Density-matrix bounds for H₃SiCHO as the C–O bond stretches, (6e, 6o)

The model geometry is Cs, with these bond lengths in Å: C–O 1.20; Si–C 1.93; C–H1 1.12; Si–H2, Si–H4 1.49; Si–H3 1.49. Angles: O–C–Si 123°, H3–Si–C 110°, H2–Si–C 108°, H1–C–Si 117°. Dihedrals: H2–Si–C–O 121°, H3–Si–C–O 0°, H1–C–Si–H3 180°. From there C–O is set to r = 1, 1.2, 1.4, 1.7, 2, 2.4 and 3 Å, the pieces moving rigidly. At each point H is the Coulomb Hamiltonian of 6 electrons in the 6 natural orbitals of a ¹A′ CASSCF/def2-SVP solution, with 13 inner orbitals (11 a′, 2 a″) kept full. This finite model is defined by its integrals in double precision, and its lower bounds say nothing about the continuum.

Orbitals at 1.2 Å (Cs labels; main atomic weights):
1 (a′): σ(C–O, Si–C); O 2p 38%, C 2s 26%, C 2p 17%
2 (a′): σ(C–O, Si–C); C 2p 46%, O 2p 25%
3 (a″): π(C–O); O 2p 62%, C 2p 38%
4 (a″): π*(C–O); C 2p 59%, O 2p 37%
5 (a′): σ*(C–O, Si–C); C 2s 33%, O 2p 16%, C 2p 15%
6 (a′): σ*(C–O, Si–C); C 2p 38%, Si 3p 22%, Si 3s 11%, non-valence 13%

E(r) is H's lowest singlet eigenvalue, in millihartree (mEh) from −403.773 hartree. The correlation energy will mean its depth below the restricted Hartree–Fock solution of H that is reached from Φ, the closed-shell determinant of these orbitals with most weight in that state. How do the lower bounds hold up along this path, and do MP2 or coupled cluster fall below them?

Energy bounds are rounded outwards (lower ones down, upper ones up), and MP2, CCSD and CCSD(T) energies towards E. The bounds' gaps, and the percentages that follow, come from the printed numbers.

⟨H⟩ is linear in the one- and two-electron density matrices (the moments), so its minimum under conditions that every state obeys is a lower bound, here certified in interval arithmetic. The minimizing moments are called the optimum. With annihilators a, occupations n = a†a and their total N, ⟨B†B⟩ ≥ 0 for any linear combination B of monomials aa (D), a†a† (Q) or a†a (G). For aaa (T1) or a†aa (T2), the three-electron terms cancel in ⟨B†B + BB†⟩ ≥ 0. The moments are spin-invariant, and obey the sum rules ⟨X(N − 6)⟩ = ⟨XS_z⟩ = 0 for X = 1 or a†a.

Full CI gives the trial state Ψ (¹A′), which is numerically exact, so the gaps below are the lower bounds' own slack.
r | natural occupations | weight of Φ | correlation energy | E ≤
1 Å | 1.99 1.98 1.96 0.04 0.02 0.01 | 0.97 | 68.3 | 29.373
1.2 Å | 1.98 1.98 1.93 0.07 0.02 0.02 | 0.95 | 91.9 | −92.487
1.4 Å | 1.98 1.96 1.87 0.13 0.04 0.02 | 0.91 | 122 | −64.411
1.7 Å | 1.98 1.91 1.73 0.27 0.09 0.02 | 0.82 | 173 | 25.789
2 Å | 1.98 1.78 1.48 0.52 0.22 0.02 | 0.66 | 192 | 93.04
2.4 Å | 1.98 1.48 1.18 0.82 0.52 0.02 | 0.41 | 188 | 131.585
3 Å | 1.98 1.18 1.04 0.96 0.82 0.02 | 0.25 | 195 | 143.465

Lower bounds, with each gap as a share of the correlation energy:
r | DQ | DQG | DQG+T1 | DQG+T1+T2
1 Å | −151.9 (265%) | 25.38 (5.8%) | 28.576 (1.2%) | 29.300 (0.11%)
1.2 Å | −352 (282%) | −97.93 (5.9%) | −93.866 (1.5%) | −92.685 (0.22%)
1.4 Å | −425 (296%) | −72.34 (6.5%) | −67.09 (2.2%) | −64.959 (0.45%)
1.7 Å | −520 (315%) | 12.66 (7.6%) | 20.63 (3.0%) | 24.138 (0.95%)
2 Å | −615 (369%) | 79.29 (7.2%) | 87.41 (2.9%) | 90.68 (1.2%)
2.4 Å | −717 (451%) | 121.83 (5.2%) | 128.63 (1.6%) | 130.324 (0.67%)
3 Å | −820 (494%) | 139.35 (2.1%) | 142.857 (0.31%) | 143.316 (0.076%)
mean seconds | 0.03 | 0.05 | 0.09 | 0.4

Next is the DQG optimum, uncertified. An eigenvalue is the least value of a condition's mean square over B with coefficients of norm 1 (– if above −10⁻⁵).
r | DQG gap | largest difference from Ψ's occupations | T1 eigenvalue | T2 eigenvalue | gap closed by T1
1 Å | 3.993 | 0.0035 | −0.0028 | −0.0046 | 80%
1.2 Å | 5.443 | 0.0071 | −0.0040 | −0.0061 | 75%
1.4 Å | 7.929 | 0.013 | −0.0061 | −0.0092 | 66%
1.7 Å | 13.129 | 0.014 | −0.014 | −0.023 | 61%
2 Å | 13.75 | 0.064 | −0.025 | −0.038 | 59%
2.4 Å | 9.755 | 0.039 | −0.043 | −0.073 | 70%
3 Å | 4.115 | 0.055 | −0.058 | −0.099 | 85%

At 1.2 Å, Ψ has the leading weights |222000⟩ 0.947, |220200⟩ 0.027, |121110⟩ 0.0056 (digits are occupations of that point's natural orbitals, in order). The DQG optimum violates T1, for example on orbitals 1 [σ(C–O, Si–C)], 3 [π(C–O)] and 4 [π*(C–O)]. Take B₁ = a₃↑a₁↓a₁↑ and B₂ = a₄↓a₄↑a₃↑ (braces are anticommutators).
rounded mean of | Ψ | DQG
{B₁†, B₁} = n₁↑n₁↓n₃↑ + (1−n₁↑)(1−n₁↓)(1−n₃↑) = 1 − n₁↑ − n₁↓ − n₃↑ + n₁↑n₁↓ + n₁↑n₃↑ + n₁↓n₃↑ | 0.9546 | 0.9535
{B₂†, B₂} = n₃↑n₄↑n₄↓ + (1−n₃↑)(1−n₄↑)(1−n₄↓) | 0.0007 | 0.0001
{B₁†, B₂} = [n₃↑ + (1−n₃↑)]a†₁↑a†₁↓a₄↓a₄↑ = a†₁↑a†₁↓a₄↓a₄↑ | −0.0180 | −0.0264
In the last column the cross term's size exceeds the Cauchy–Schwarz limit √(0.9535×0.0001) = 0.0098. For B = B₁ + 23B₂, ⟨B†B + BB†⟩ = 0.9535 + 529×0.0001 − 46×0.0264 = −0.2080, against 0.4969 in Ψ. Alone, this 2×2 block gives E ≥ −97.90, closing 0.6% of the gap.

That optimum also violates T2, for example on orbitals 2 [σ(C–O, Si–C)] and 5, 6 [σ*(C–O, Si–C)]. Take B₁ = a†₆↓a₅↑a₂↑ and B₂ = a†₅↓a₆↑a₂↑.
rounded mean of | Ψ | DQG
{B₁†, B₁} = n₂↑n₅↑(1−n₆↓) + (1−n₂↑)(1−n₅↑)n₆↓ = n₆↓ + n₂↑n₅↑ − n₂↑n₆↓ − n₅↑n₆↓ | 0.0087 | 0.0089
{B₂†, B₂} = n₂↑(1−n₅↓)n₆↑ + (1−n₂↑)n₅↓(1−n₆↑) | 0.0025 | 0.0010
{B₁†, B₂} = −[n₂↑ + (1−n₂↑)]a†₅↑a†₅↓a₆↓a₆↑ = −a†₅↑a†₅↓a₆↓a₆↑ | −0.0031 | −0.0041
In the last column the cross term's size exceeds the Cauchy–Schwarz limit √(0.0089×0.0010) = 0.0030. For B = B₁ + 2B₂, ⟨B†B + BB†⟩ = 0.0089 + 4×0.0010 − 4×0.0041 = −0.0035, against 0.0063 in Ψ. Alone, this 2×2 block gives E ≥ −97.90, closing 0.6% of the gap.

At 2 Å, where the DQG gap is largest in mEh, Ψ has the leading weights |222000⟩ 0.657, |220200⟩ 0.191, |211110⟩ 0.059. The DQG optimum violates T2, for example on orbitals 2 [σ(C–O)], 3 [π(C–O)], 4 [π*(C–O)] and 5 [σ*(C–O)]. Take B₁ = a†₂↓a₃↑a₂↑ and B₂ = a†₄↓a₅↑a₂↑.
rounded mean of | Ψ | DQG
{B₁†, B₁} = n₂↑(1−n₂↓)n₃↑ + (1−n₂↑)n₂↓(1−n₃↑) = n₂↓ − n₂↑n₂↓ + n₂↑n₃↑ − n₂↓n₃↑ | 0.001 | 0.001
{B₂†, B₂} = n₂↑(1−n₄↓)n₅↑ + (1−n₂↑)n₄↓(1−n₅↑) | 0.002 | −0.003
{B₁†, B₂} = [n₂↑ + (1−n₂↑)]a†₃↑a†₄↓a₅↑a₂↓ = a†₃↑a†₄↓a₅↑a₂↓ | 0.000 | −0.011
The last column's −0.003 for B₂ is already impossible, and the cross term makes it worse. For B = B₁ + B₂, ⟨B†B + BB†⟩ = 0.001 − 0.003 − 2×0.011 = −0.024, against 0.003 in Ψ. Alone, this 2×2 block gives E ≥ 80.08, closing 5.7% of the gap.

That optimum also violates T1, for example on orbitals 2 [σ(C–O)], 3 [π(C–O)], 4 [π*(C–O)] and 5 [σ*(C–O)]. Take B₁ = a₅↑a₂↓a₂↑ and B₂ = a₄↓a₃↑a₂↑.
rounded mean of | Ψ | DQG
{B₁†, B₁} = n₂↑n₂↓n₅↑ + (1−n₂↑)(1−n₂↓)(1−n₅↑) = 1 − n₂↑ − n₂↓ − n₅↑ + n₂↑n₂↓ + n₂↑n₅↑ + n₂↓n₅↑ | 0.002 | 0.000
{B₂†, B₂} = n₂↑n₃↑n₄↓ + (1−n₂↑)(1−n₃↑)(1−n₄↓) | 0.001 | −0.002
{B₁†, B₂} = [n₂↑ + (1−n₂↑)]a†₂↓a†₅↑a₄↓a₃↑ = a†₂↓a†₅↑a₄↓a₃↑ | 0.000 | −0.011
The last column's −0.002 for B₂ is already impossible, and the cross term makes it worse. For B = B₁ + B₂, ⟨B†B + BB†⟩ = 0.000 − 0.002 − 2×0.011 = −0.024, against 0.003 in Ψ. Alone, this 2×2 block gives E ≥ 79.96, closing 4.9% of the gap.

At 3 Å, Ψ has the leading weights |222000⟩ 0.249, |211110⟩ 0.229, |220200⟩ 0.221. The DQG optimum violates T2, for example on orbitals 2 [σ(C–O)], 3 [π(C–O)], 4 [π*(C–O)] and 5 [σ*(C–O)]. Take B₁ = a†₄↓a₅↑a₃↑ and B₂ = a†₅↓a₅↑a₂↑.
rounded mean of | Ψ | DQG
{B₁†, B₁} = n₃↑(1−n₄↓)n₅↑ + (1−n₃↑)n₄↓(1−n₅↑) = n₄↓ − n₃↑n₄↓ + n₃↑n₅↑ − n₄↓n₅↑ | 0.376 | 0.479
{B₂†, B₂} = n₂↑n₅↑(1−n₅↓) + (1−n₂↑)(1−n₅↑)n₅↓ | 0.155 | 0.020
{B₁†, B₂} = −[n₅↑ + (1−n₅↑)]a†₃↑a†₅↓a₄↓a₂↑ = −a†₃↑a†₅↓a₄↓a₂↑ | 0.239 | 0.173
In the last column the cross term's size exceeds the Cauchy–Schwarz limit √(0.479×0.020) = 0.098. For B = B₁ − 2B₂, ⟨B†B + BB†⟩ = 0.479 + 4×0.020 − 4×0.173 = −0.133, against 0.040 in Ψ. Alone, this 2×2 block, the better of two tried, gives E ≥ 139.59, closing 5.8% of the gap.

MP2, CCSD (iterated from the CISD amplitudes) and CCSD(T) are floating-point values for the same H, on the restricted Hartree–Fock solution that Φ relaxes to. A value below a lower bound is marked with the first rung that shows it. A – means that the method was not run, the reference being too poor, or did not converge. A ? means that the printed bounds do not decide. Unmarked values lie above E.
r | HOMO–LUMO gap (hartree) | MP2 | CCSD | CCSD(T)
1 Å | 1.03 | 42.8 | 29.59 | 29.477
1.2 Å | 0.81 | −75.3 | −91.88 | −92.15
1.4 Å | 0.62 | −44.7 | −62.57 | −63.40
1.7 Å | 0.45 | 63.0 | 33.7 | 25.51 ?
2 Å | 0.44 | 242.2 | 111.0 | 27.2 < DQG
2.4 Å | 0.43 | 299.7 | – | –
3 Å | 0.43 | 323.2 | – | –
CCSD(T) is below this H's exact energy at 2 Å, by at least 90.68 − 27.2 = 63.48 mEh (33% of the correlation energy).

One point's lower bound and another's upper bound enclose E(3 Å) − E(1.2 Å), which the trial energies put at 235.952.
conditions | at least | at most | width over that
DQG | 139.35 − (−92.487) = 231.837 | 143.465 − (−97.93) = 241.395 | 4.1%
DQG+T1 | 142.857 − (−92.487) = 235.344 | 143.465 − (−93.866) = 237.331 | 0.84%
DQG+T1+T2 | 143.316 − (−92.487) = 235.803 | 143.465 − (−92.685) = 236.15 | 0.15%
DQG proves that 1.2 Å is the lowest of these points in this orbital space, whereas DQ cannot rule out 1 Å, 1.4 Å, 1.7 Å, 2 Å, 2.4 Å or 3 Å.